Exactly solvable pieces for the spin-1 Heisenberg model on the triangle-decorated triangular lattice, J = (1/2, 1)

Spins 1 sit on the infinite triangular lattice with an extra site joined to both ends of every bond. Its 2D cell has four sites (A, B1 to B3), and A(1,0) is A shifted by (1,0) cells. Each cell's nine bonds form two symmetry classes:
class 1, J₁ = 1/2: A–A(1,0), A–A(0,1), A–A(1,−1) (original bonds, making a connected net)
class 2, J₂ = 1: A–B1, A–B1(1,−1), A–B2, A–B2(0,1), A–B3, A–B3(−1,0) (making a connected net)
H = Σ J Sᵢ·Sⱼ counts each bond once, with ħ = 1. Bound the ground-state energy per site, e.

Decimal bounds are rounded outwards (lower ones down, upper ones up). Gaps and percentages come from the printed numbers.

Let cₖ be the mean of ⟨S·S⟩ over class k. The classes have 3/4 and 3/2 bonds per site, so e = (3/8)c₁ + (3/2)c₂. An operator inequality on a small piece, averaged over its symmetry copies, constrains c₁ and c₂ in any state. Minimizing e under such constraints gives a lower bound. A piece's sites are numbered as listed, and a sum of spins shares its letter with its quantum number.

Single bonds allow −2 ≤ c₁, c₂ ≤ 1, so e ≥ −15/4, with the optimum c = (−2, −2).

Stars.
(a) On the six-arm star {A, B1, B2, B3, B2(0,1), B3(−1,0), B1(1,−1)}, K = S₂+…+S₇ and T = S₁+K give S₁·K = (1/2)T(T+1) − (1/2)K(K+1) − 1, with minimum −7 at (K, T) = (6, 5) (next −6 at (5, 4), then −5 at (4, 3)). Its six bonds of class 2 give 6c₂ ≥ −7, which the last optimum's −12 violates.
(b) On the twelve-arm star {A, B1, B2, B3, A(1,0), A(−1,0), A(0,1), A(0,−1), B2(0,1), B3(−1,0), A(1,−1), A(−1,1), B1(1,−1)}, K = S₂+…+S₁₃ and T = S₁+K give S₁·K = (1/2)T(T+1) − (1/2)K(K+1) − 1, with minimum −13 at (K, T) = (12, 11) (next −12 at (11, 10), then −11 at (10, 9)). Its six class-1 and six class-2 bonds give 6c₁ + 6c₂ ≥ −13, which the last optimum's −24 violates.
By (a) and (b), e = (3/16)(6c₂) + (1/16)(6c₁ + 6c₂) ≥ −21/16 − 13/16 = −17/8, now at c = (−1, −7/6).

Simplices.
(c) On the triangle {A, B3, A(1,0)}, T = S₁+S₂+S₃ gives S₁·S₂ + S₁·S₃ + S₂·S₃ = (1/2)T(T+1) − 3, with minimum −3 at T = 0 (next −2 at 1, then 0 at 2). Its bonds 1–3 (class 1) and 1–2, 2–3 (class 2) give c₁ + 2c₂ ≥ −3, which the last optimum's −10/3 violates.
By (a) and (c), e = (1/8)(6c₂) + (3/8)(c₁ + 2c₂) ≥ −7/8 − 9/8 = −2, now at c = (−2/3, −7/6).

Complete multipartite pieces.
(d) On the square {A, A(1,0), B3, A(0,1)} (opposite corners first), K = S₁+S₂, L = S₃+S₄ and T = K+L give K·L = (1/2)T(T+1) − (1/2)L(L+1) − (1/2)K(K+1), with minimum −6 at (K, L, T) = (2, 2, 0) (next −5 at (2, 2, 1)). Its bonds 1–4, 2–4 (class 1) and 1–3, 2–3 (class 2) give 2c₁ + 2c₂ ≥ −6, which the last optimum's −11/3 satisfies.
They gain nothing, as c = (−2/3, −7/6) still satisfies all 3 inequalities kept for these pieces. The others are 4c₁ ≥ −6, from equal weights on the square {A, A(1,0), A(0,1), A(1,−1)} (opposite corners first); and 4c₁ + 2c₂ ≥ −8, from equal weights on the complete bipartite graph of 2 + 3 sites {A, A(1,0), B3, A(0,1), A(1,−1)}.

Pieces with weighted inner bonds.
(e) On the bow tie {A, B1, A(−1,1), B2, A(0,−1)}, K = S₂+S₃, L = S₄+S₅, M = K+L and T = S₁+M give S₁·M + S₄·S₅ + S₂·S₃ = (1/2)T(T+1) − (1/2)M(M+1) + (1/2)L(L+1) + (1/2)K(K+1) − 5, with minimum −5 at (K, L, M, T) = (0, 1, 1, 0) and (1, 1, 2, 1) (next −4), up to swapping like groups of sites. Its bonds 1–3, 1–5 (class 1) and 1–2, 1–4, 2–3, 4–5 (class 2) give 2c₁ + 4c₂ ≥ −5, which the last optimum's −6 violates.
By (a) and (e), e = (1/8)(6c₂) + (3/16)(2c₁ + 4c₂) ≥ −7/8 − 15/16 = −29/16, now at c = (−1/6, −7/6).

Trial states give upper bounds.
Put B1, B2 and B3 down and A up in every cell. Then 0 of 3 and 6 of 6 bonds are antiparallel, so c = (1, −1) and e ≤ −9/8 = −1.125.
On each antiparallel bond, with i up and j down, now apply exp(−2iθ SˣᵢSʸⱼ), and write s = sin θ, u = cos θ. These gates commute, and a partner of spin S shortens a site's mean spin by u^(2S). Summing 2S over a site's partners gives m = 12 (A) and 4 (B1, B2, B3). With g = uᵐ⁻¹, a gated bond's ⟨S·S⟩ is multiplied by gᵢgⱼ + s(gᵢ + gⱼ), and any other's by u^(2S) for each partner that its ends don't share:
  c₁ = u²⁰
  c₂ = −u¹⁴ − su³ − su¹¹
At s = 0.18, c ≈ (0.7194, −1.1156) and e ≤ −1.4036.
Or isolate the three-arm star {A, B1, B2, B3}, repeated in every cell. Rotation-averaged ground states make all other bonds vanish. On {A, B1, B2, B3}, K = S₂+S₃+S₄ and T = S₁+K give S₁·K = (1/2)T(T+1) − (1/2)K(K+1) − 1, with minimum −4 at (K, T) = (3, 2). So e ≤ (−4)/4 = −1.

Each row keeps the pieces above it, except in the last column. Gaps run from the exact fractions above to the −1.4036 of the gated state, relative to its magnitude.
pieces added | inequalities kept for these pieces (the strongest for each left side) | e ≥ | gap | e ≥ from these and single bonds
single bonds | 4 | −3.7500 | 167% | −3.7500
stars | 7 | −2.1250 | 51% | −2.1250
simplices | 2 | −2.0000 | 42% | −2.6250
complete multipartite pieces | 3 | −2.0000 | 42% | −3.3750
pieces with weighted inner bonds | 41 | −1.8125 | 29% | −1.8750
The last column also rests on:
  c₁ + 4c₂ ≥ −5, from weights 2 (1–2, 1–3) and 1 (2–3) on the triangle {B1, A, A(−1,1)}
  for simplices, e = (3/4)c₂ + (3/8)(c₁ + 2c₂) ≥ −3/2 − 9/8 = −21/8
  for complete multipartite pieces, e = (9/8)c₂ + (3/16)(2c₁ + 2c₂) ≥ −9/4 − 9/8 = −27/8
  for pieces with weighted inner bonds, e = (3/8)(c₁ + 4c₂) ≥ −15/8
Of the inequalities kept in all rows together, 45 aren't printed above, as no bound in the table needs them.

So −1.8125 ≤ e ≤ −1.4036. The gated state leaves slack 0.3064 in (a) and 1.9764 in (e). Multiplied by 1/8 and 3/16, that is 9% and 91% of the gap of 0.4089. With e ≤ −1.4036, single bonds and the lettered inequalities force −1.258 ≤ c₁ ≤ 0.924; −1.167 ≤ c₂ ≤ −0.621.

Varying J₁ alone also uses:
  6c₁ + 2c₂ ≥ −6, from weights 2 (1–2) and 1 (1–3, 1–4, 1–5, 2–3, 2–4, 2–5) on the 5-site piece {A, A(1,0), B3, A(0,1), A(1,−1)}
  4c₁ + 6c₂ ≥ −8, from weights 2 (1–2, 1–3, 1–4, 1–5) and 1 (2–3, 4–5) on the bow tie {A, B1, A(−1,1), B2, A(0,−1)}
The bound is then a broken line:
J₁ | optimal c | e ≥
0 to 1 | (−1/6, −7/6) | −7/4 − (1/8)J₁
1 to 4/3 | (−1/2, −1) | −3/2 − (3/8)J₁
4/3 to 2 | (−5/7, −6/7) | −9/7 − (15/28)J₁